Spin- and valley-polarized electrons in graphene's n = 2 Landau level at ν = 2/3 with Thomas–Fermi repulsion: bounds in the thermodynamic limit

Spin- and valley-polarized electrons are restricted to graphene's n = 2 Landau level of the infinite plane, at filling ν = 2/3. In units of the magnetic length ℓ and e²/ℓ, the potential's Fourier transform is 2πf(q)/q with f = q/(1 + q), the level's form factor is F(q) exp(−q²/4) with F = 1 − (3/4) q² + (1/16) q⁴, and a uniform background cancels the q = 0 term. Bound e, the least energy per particle of a translation-invariant state.

Bounds are rounded outwards (lower ones down, upper ones up). Gaps come from the printed numbers.

A full level has the exchange energy −X, with X = ½∫ f F² exp(−q²/2) dq ≈ 0.113335 (rounded up), and uniform Hartree–Fock has e₀ = −νX ≈ −0.07556. Fourier components b_G of the local filling add Σ b_G² U(G)/(2ν), where U is the direct minus the exchange potential. These periodic states (the crystals are triangular), averaged over translations, bound e from above. Each shows its first shells with |b_G| > 0.002, with U at the unrounded G, and r collects the other shells and the rounding.
Stripes of wave number 1.15, G ≈ 1.15, 2.30, 4.60: e₀ + (3/4)·[2·0.276²·(−0.119) + 2·0.138²·(−0.043) + 2·0.069²·(−0.022) + r] ≤ −0.090, with r ≈ 5×10⁻⁵.
Hole crystal, G ≈ 1.56, 2.69, 3.11: e₀ + (3/4)·[6·0.182²·(−0.067) + 6·0.055²·(−0.069) + 6·0.029²·(−0.077) + r] ≤ −0.086, with r ≈ −9×10⁻⁵.
Two-hole bubbles, G ≈ 1.10, 1.90, 2.20: e₀ + (3/4)·[6·0.172²·(−0.118) + 6·0.013²·(−0.032) + 6·0.021²·(−0.036) + r] ≤ −0.09348, with r ≈ −0.00283.
Three-hole bubbles, G ≈ 0.90, 1.56, 1.80: e₀ + (3/4)·[6·0.170²·(−0.082) + 6·0.006²·(−0.067) + 6·0.027²·(−0.038) + r] ≤ −0.087, with r ≈ −0.002.

The pair projector on relative angular momentum m has the Fourier transform 4π L_m(q²) exp(−q²/2), with Laguerre's L_m. A positive-definite interaction costs at least its Hartree energy less its self-energy, which for that projector is ν − (−1)^m per particle. Pairs with even m don't occur, so their energies can be changed freely, and the others can be lowered. So add any pair energies w_m with w_m ≤ 0 for odd m and P(q) = f F² + 2q Σ w_m L_m(q²) ≥ 0 for q ≥ 0. As hole pairs can't be negative, the number of pairs per particle at each odd m is also at least 2(2ν − 1)/ν = 1. Then e ≥ −X − (1/3) Σ_even w_m + (2/3) Σ_odd w_m.
With w₀, …, w₄ = −0.025, 0, −0.017, −0.015, 0, Σ w_m L_m(x) = −0.057 + 0.079 x − 0.062 x²/2! + 0.015 x³/3!, at x = q². An exact root count shows P ≥ 0, with local minima of 0.00058 at q ≈ 1.23 and 0.0053 at q ≈ 2.86. So e ≥ −0.113335 + (−1/3)·(−0.042) + (2/3)·(−0.015) ≥ −0.10934.
With w₀, …, w₆ = −0.0465, 0, −0.03, −0.0253, −0.0116, 0, 0.0009, Σ w_m L_m(x) = −0.1125 + 0.1769 x − 0.162 x²/2! + 0.0537 x³/3! + 0.0019 x⁴/4! − 0.0054 x⁵/5! + 0.0009 x⁶/6!, at x = q². An exact root count shows P ≥ 0, with local minima of 0.00024 at q ≈ 1.30, 0.0034 at q ≈ 2.61 and 0.68 at q ≈ 3.85. So e ≥ −0.113335 + (−1/3)·(−0.0872) + (2/3)·(−0.0253) ≥ −0.10114.

The table gives nearly the best such bound, with w_m to six places, as more m are used, so its rows are separate certificates that can beat the more coarsely rounded working above. It also describes the dual optimum (uncertified): the rings where P = 0, which carry all its structure factor, and its pairs per particle in each channel, which would be 4/3 without correlations.
m ≤ | e ≥ | gap | first rings, q | pairs, m = 1, 3, … | time
0 | −0.11334 | 111% | – | – | 40 ms
2 | −0.11334 | 111% | – | – | 0.1 s
4 | −0.10924 | 88% | 1.23, 2.85 | 1.27, 1.00 | 0.3 s
6 | −0.10097 | 42% | 1.30, 2.61, 3.94 | 1.18, 1.00, 1.05 | 0.3 s
8 | −0.10097 | 42% | 1.30, 2.61, 3.94 | 1.18, 1.00, 1.05, 2.76 | 0.3 s
12 | −0.10077 | 41% | 1.29, 2.56, 3.39 | 1.19, 1.00, 1.08, 2.51 | 0.3 s
20 | −0.10068 | 40% | 1.28, 2.53, 3.14 | 1.19, 1.00, 1.11, 2.36 | 0.6 s
32 | −0.10066 | 40% | 1.29, 2.52, 3.16 | 1.18, 1.00, 1.14, 2.32 | 1 s
So −0.10066 ≤ e ≤ −0.09348, with the lower bound from the row m ≤ 32, whose own certificate isn't printed. Gaps are shares of e₀ − (−0.09348) = 0.01792, and include the trial state's error.

Other fillings, with m ≤ 20:
ν | e ≥ | e ≤ | best state tried
1/6 | −0.06085 | −0.05668 | electron crystal
1/4 | −0.07807 | −0.06260 | electron crystal
1/3 | −0.08801 | −0.07364 | two-electron bubbles
2/5 | −0.09561 | −0.07688 | two-electron bubbles
1/2 | −0.10662 | −0.08233 | stripes of wave number 1.1